Casimir inequalities for a spin-(3/2, 1) Heisenberg strip with two sites, three triangles and one pentagon per cell

Each cell n ∈ ℤ has spins aₙ and bₙ of lengths 3/2 and 1 (ħ = 1), and

H = Σₙ [2 (aₙ·bₙ + aₙ·bₙ₊₁ + bₙ·aₙ₊₁ + bₙ·bₙ₊₂) + aₙ·aₙ₊₁].

Bound the ground-state energy per cell, e, in exact rationals by adding angular momenta.

Bounds and percentage ranges are rounded outwards (lower ends down, upper ends up), but a fraction's decimal after ≈ is rounded to the nearest. The gap and percentages come from the printed bounds.

Averaged over n, let x = ⟨aₙ·bₙ⟩, y = ⟨aₙ·aₙ₊₁⟩, z = ⟨aₙ·bₙ₊₁ + bₙ·aₙ₊₁⟩/2 and u = ⟨bₙ·bₙ₊₂⟩, so that e = 2x + y + 4z + 2u. A block here is two groups of spins, with one coupling inside each and one between them. The pairs in a group of total length A add up to [A(A + 1) − Σs(s + 1)]/2, and groups of lengths A ≥ B have a scalar product in [−B(A + 1), AB]. A block's lowest level, averaged over its images under the lattice's symmetries, is a linear inequality on the means, and a linear program combines these.

Single bonds give x ≥ −5/2, y ≥ −15/4, z ≥ −5/2 and u ≥ −2, so e ≥ −5 − 15/4 − 10 − 4 = −91/4 = −22.75.

Blocks of three spins:
- With a₁ + a₂ of length 0, 1, 2 or 3, 2 b₁·(a₁ + a₂) + a₁·a₂ is at least 0 − 15/4 = −15/4, −4 − 11/4 = −27/4, −6 − 3/4 = −27/4 or −8 + 9/4 = −23/4, so 2x + y + 2z ≥ −27/4 (the last optimum had −55/4).
- (b₁ + a₂ + b₃)² ≥ 3/4 (spin ½ or more) puts its three pairs' sum at or above (3/4 − 2×2 − 15/4)/2, so 2z + u ≥ −7/2 (was −7).
- With b₁ + b₃ of length 0, 1 or 2, 2 a₂·(b₁ + b₃) + 5 b₁·b₃ is at least 0 − 10 = −10, −5 − 5 = −10 or −9 + 5 = −4, so 4z + 5u ≥ −10 (was −20).
Then e = (2x + y + 2z) + (1/3)(2z + u) + (1/3)(4z + 5u) ≥ −27/4 − 7/6 − 10/3 = −45/4 = −11.25. An optimal point is x = −11/12, y = −29/12, z = −5/4, u = −1.

Blocks of up to four spins:
- With a₁ + a₂ of length 0, 1, 2 or 3, 3 b₁·(a₁ + a₂) + a₁·a₂ is at least 0 − 15/4 = −15/4, −6 − 11/4 = −35/4, −9 − 3/4 = −39/4 or −12 + 9/4 = −39/4, so 3x + y + 3z ≥ −39/4.
- With a₂ + b₂ of length ½, 3/2 or 5/2, 3 (a₁ + a₃)·(a₂ + b₂) + 8 a₂·b₂ is at least −6 − 20 = −26, −18 − 8 = −26 or −30 + 12 = −18, so 4x + 3y + 3z ≥ −13 (was −44/3).
- With a₂ + b₃ of length ½, 3/2 or 5/2, 3 (b₁ + a₃)·(a₂ + b₃) + 7 a₂·b₃ is at least −21/4 − 35/2 = −91/4, −63/4 − 7 = −91/4 or −105/4 + 21/2 = −63/4, so 3x + 3y + 10z + 3u ≥ −91/4 (was −51/2).
Then e = (67/145)(3x + y + 3z) + (11/145)(4x + 3y + 3z) + (3/29)(3x + 3y + 10z + 3u) + (49/145)(4z + 5u) ≥ −2613/580 − 143/145 − 273/116 − 98/29 = −651/58 ≈ −11.2241. An optimal point is x = −209/116, y = −21/29, z = −35/29, u = −30/29. Such blocks of five or six gain nothing in x, y, z and u alone.

Bring in the uncoupled p = ⟨aₙ·bₙ₊₂ + bₙ·aₙ₊₂⟩/2, which must cancel in the end:
- With b₁ + a₂ + a₃ of length 0, 1, 2, 3 or 4, 3 b₃·(b₁ + a₂ + a₃) + b₁·a₂ + b₁·a₃ + a₂·a₃ is at least −19/4, −39/4, −43/4, −43/4 or −39/4, so 3x + y + 4z + 3u + p ≥ −43/4.
- With a₂ + b₂ + a₃ + b₃ of length 0, 1, 2, 3, 4 or 5, −b₁·(a₂ + b₂ + a₃ + b₃) + a₂·b₂ + a₂·a₃ + a₂·b₃ + b₂·a₃ + b₂·b₃ + a₃·b₃ is at least −23/4, −23/4, −19/4, −11/4, 1/4 or 17/4, so 2x + y + z − u − p ≥ −23/4.
- b₁·a₃ ≤ 1×3/2, so p ≤ 3/2.
Then e = (3/20)(3x + 3y + 10z + 3u) + (9/20)(3x + y + 4z + 3u + p) + (1/10)(2x + y + z − u − p) + (3/10)(2z + u) − (7/20)p ≥ −273/80 − 387/80 − 23/40 − 21/20 − 21/40 = −52/5 = −10.4. An optimal point is x = −5/4, y = −9/10, z = −29/20, u = −3/5, p = 3/2.

Bring in the uncoupled q = ⟨aₙ·aₙ₊₂⟩, r = ⟨aₙ·bₙ₊₃ + bₙ·aₙ₊₃⟩/2 and t = ⟨bₙ·bₙ₊₄⟩, which must cancel in the end:
- With b₁ + a₂ + a₃ + a₄ of length ½, 3/2, 5/2, 7/2, 9/2 or 11/2, 7 b₃·(b₁ + a₂ + a₃ + a₄) + 2 (b₁·a₂ + b₁·a₃ + b₁·a₄ + a₂·a₃ + a₂·a₄ + a₃·a₄) is at least −39/2, −27, −29, −29, −27 or −23, so 7x + 4y + 16z + 7u + 2p + 2q + 2r ≥ −29.
- With b₁ + a₂ + a₃ + a₄ + b₅ of length ½, 3/2, 5/2, 7/2, 9/2, 11/2 or 13/2, 7 b₃·(b₁ + a₂ + a₃ + a₄ + b₅) + 2 (b₁·a₂ + b₁·a₃ + b₁·a₄ + b₁·b₅ + a₂·a₃ + a₂·a₄ + a₂·b₅ + a₃·a₄ + a₃·b₅ + a₄·b₅) is at least −43/2, −29, −31, −31, −29, −25 or −19, so 7x + 4y + 18z + 14u + 4p + 2q + 4r + 2t ≥ −31.
- With b₁ + a₂ + a₃ + a₄ + b₅ of length ½, 3/2, 5/2, 7/2, 9/2, 11/2 or 13/2, 9 b₃·(b₁ + a₂ + a₃ + a₄ + b₅) + 2 (b₁·a₂ + b₁·a₃ + b₁·a₄ + b₁·b₅ + a₂·a₃ + a₂·a₄ + a₂·b₅ + a₃·a₄ + a₃·b₅ + a₄·b₅) is at least −47/2, −34, −38, −40, −40, −38 or −34, so 9x + 4y + 22z + 18u + 4p + 2q + 4r + 2t ≥ −40.
- With a₃ + b₃ + a₄ of length 0, 1, 2, 3 or 4, −2 b₁·(a₃ + b₃ + a₄) + a₃·b₃ + a₃·a₄ + b₃·a₄ is at least −19/4, −23/4, −23/4, −19/4 or −11/4, so x + y + z − 2u − 2p − 2r ≥ −23/4.
- With b₁ + a₂ + a₃ + b₃ of length 0, 1, 2, 3, 4 or 5, −2 b₅·(b₁ + a₂ + a₃ + b₃) + b₁·a₂ + b₁·a₃ + b₁·b₃ + a₂·a₃ + a₂·b₃ + a₃·b₃ is at least −23/4, −27/4, −27/4, −23/4, −15/4 or −3/4, so x + y + 2z − u − p − 2r − 2t ≥ −27/4.
- Of the 12 choices of length for a₁ + a₃ and a₂ + b₂, 4 (a₁ + a₃)·(a₂ + b₂) + a₁·a₃ + 10 a₂·b₂ is least at (1, ½), (2, ½) and (3, 3/2), the first giving −4 − 11/4 − 25 = −127/4, so 10x + 8y + 8z + q ≥ −127/4.
- With a₁ + b₁ and a₃ + b₃ of lengths (½, ½), (½, 3/2), (½, 5/2), (3/2, ½), (3/2, 3/2), (3/2, 5/2), (5/2, ½), (5/2, 3/2) or (5/2, 5/2), −2 (a₁ + b₁)·(a₃ + b₃) + a₁·b₁ + 2 a₃·b₃ is at least −8, −6, −2, −15/2, −15/2, −11/2, −6, −8 or −8, so 3x − 2u − 4p − 2q ≥ −8.
- With b₁ + a₂ and a₄ + b₅ of lengths (½, ½), (½, 3/2), (½, 5/2), (3/2, ½), (3/2, 3/2), (3/2, 5/2), (5/2, ½), (5/2, 3/2) or (5/2, 5/2), −2 (b₁ + a₂)·(a₄ + b₅) + b₁·a₂ + 2 a₄·b₅ is at least −8, −6, −2, −15/2, −15/2, −11/2, −6, −8 or −8, so 3z − 2q − 4r − 2t ≥ −8.
Then e = (17/325)(7x + 4y + 16z + 7u + 2p + 2q + 2r) + (191/2600)(7x + 4y + 18z + 14u + 4p + 2q + 4r + 2t) + (149/2600)(9x + 4y + 22z + 18u + 4p + 2q + 4r + 2t) + (6/65)(x + y + z − 2u − 2p − 2r) + (1/25)(x + y + 2z − u − p − 2r − 2t) + (11/650)(10x + 8y + 8z + q) + (131/1300)(3x − 2u − 4p − 2q) + (59/650)(3z − 2q − 4r − 2t) ≥ −493/325 − 5921/2600 − 149/65 − 69/130 − 27/100 − 1397/2600 − 262/325 − 236/325 = −2911/325 ≈ −8.9569.

All two-group blocks of up to six among nine consecutive spins (ordered a₁, b₁, a₂, …), with 13 unknowns, give e ≥ −8.8332 from 10 inequalities, a separate certificate that is not printed. The uncoupled p, q, r and t were picked with hindsight, by trying subsets of the means in this program's certificate.

From above, take products of blocks in which two groups at full length are coupled to their least total spin. The projection theorem gives the moments, and a bond between blocks has their product. Periods of 1, 2, 3 and 4 cells were searched.
- Single spins, repeated every four cells: point a₁, a₂, b₃, b₄ up and b₁, b₂, a₃, a₄ down. Then x = −3/2, y = (2×9/4 − 2×9/4)/4 = 0, z = (−4×3/2 + 4×3/2)/8 = 0 and u = −1, so e ≤ −5.
- Pairs, repeated every two cells: couple a₂ with b₁ to total spin ½, pointing down, so that ⟨b₁·a₂⟩ = −5/2, ⟨aᶻ₂⟩ = −5/6 and ⟨bᶻ₁⟩ = 1/3; likewise a₃ with b₂, pointing up. Then x = 5/18, y = −25/36, z = (−2×5/2 − 2×5/18)/4 = −25/18 and u = 1/9, so e ≤ −197/36 ≈ −5.4722.
- Up to four spins, repeated every two cells: couple a₁ + a₂ (spin 3) with b₁ + b₂ (spin 2) to total spin 1, pointing up, so that, for example, ⟨a₁·b₁⟩ = −2, ⟨aᶻ₁⟩ = 1 and ⟨bᶻ₁⟩ = −1/2. Then x = −2, y = (9/4 + 1)/2 = 13/8, z = (−2×2 − 2×1/2)/4 = −5/4 and u = 1/4, so e ≤ −55/8 = −6.875.

Numerically, locally translation-invariant density matrices on 7 spins certify e ≥ −8.288 (2 s for the best cluster tried), and a matrix-product state of bond dimension 32 certifies e ≤ −7.569 (2 s). The gap between the rational bounds −8.8332 (from all two-group blocks) and −55/8 is 1.96, about 26% of |e| ≈ 7.569. By the numerical bounds, the rational lower bound's own error is 27 to 65% of that gap.

The matrix-product state has x = −1.462, y = 0.158, z = −1.104, u = −0.194, p = 0.289, q = 0.372, r = 0.434 and t = −0.212 (uncertified). Its excess over −2911/325, which includes its own error, is the sum of each inequality's slack times its multiplier:

inequality | slack | multiplier | product
7x + 4y + 16z + 7u + 2p + 2q + 2r ≥ −29 | 2.566 | 17/325 | 0.134
7x + 4y + 18z + 14u + 4p + 2q + 4r + 2t ≥ −31 | 2.022 | 191/2600 | 0.149
9x + 4y + 22z + 18u + 4p + 2q + 4r + 2t ≥ −40 | 2.906 | 149/2600 | 0.167
x + y + z − 2u − 2p − 2r ≥ −23/4 | 2.284 | 6/65 | 0.211
x + y + 2z − u − p − 2r − 2t ≥ −27/4 | 2.699 | 1/25 | 0.108
10x + 8y + 8z + q ≥ −127/4 | 9.934 | 11/650 | 0.168
3x − 2u − 4p − 2q ≥ −8 | 2.102 | 131/1300 | 0.212
3z − 2q − 4r − 2t ≥ −8 | 2.632 | 59/650 | 0.239

These products, from the rounded means, add up to 1.388.

With coupling J on the x, z and u bonds, e = Jx + y + 2Jz + Ju. Keep to coupled pairs. Other blocks then matter too:
- a₂·(a₁ + a₃) ≥ −3/2×(3 + 1), so y ≥ −3.
- b₃·(b₁ + b₅) ≥ −1×(2 + 1), so u ≥ −3/2.
- With a₂ + b₂ of length ½, 3/2 or 5/2, 5 (a₁ + a₃)·(a₂ + b₂) + 8 a₂·b₂ is at least −10 − 20 = −30, −30 − 8 = −38 or −50 + 12 = −38, so 4x + 5y + 5z ≥ −19.

J | optimal x, y, z, u | e ≥
0 to 4/5 | −7/32, −3, −5/8, −3/2 | −3 − (95/32)J
4/5 to 5/6 | −1, −19/8, −5/8, −3/2 | −19/8 − (15/4)J
5/6 to 107/87 | −1, −181/92, −95/92, −27/23 | −181/92 − (195/46)J
107/87 to 69/29 | −209/116, −21/29, −35/29, −30/29 | −21/29 − (21/4)J
69/29 to 3 | −43/24, −5/8, −5/4, −1 | −5/8 − (127/24)J
3 to 4 | −5/2, 3/2, −5/4, −1 | 3/2 − 6J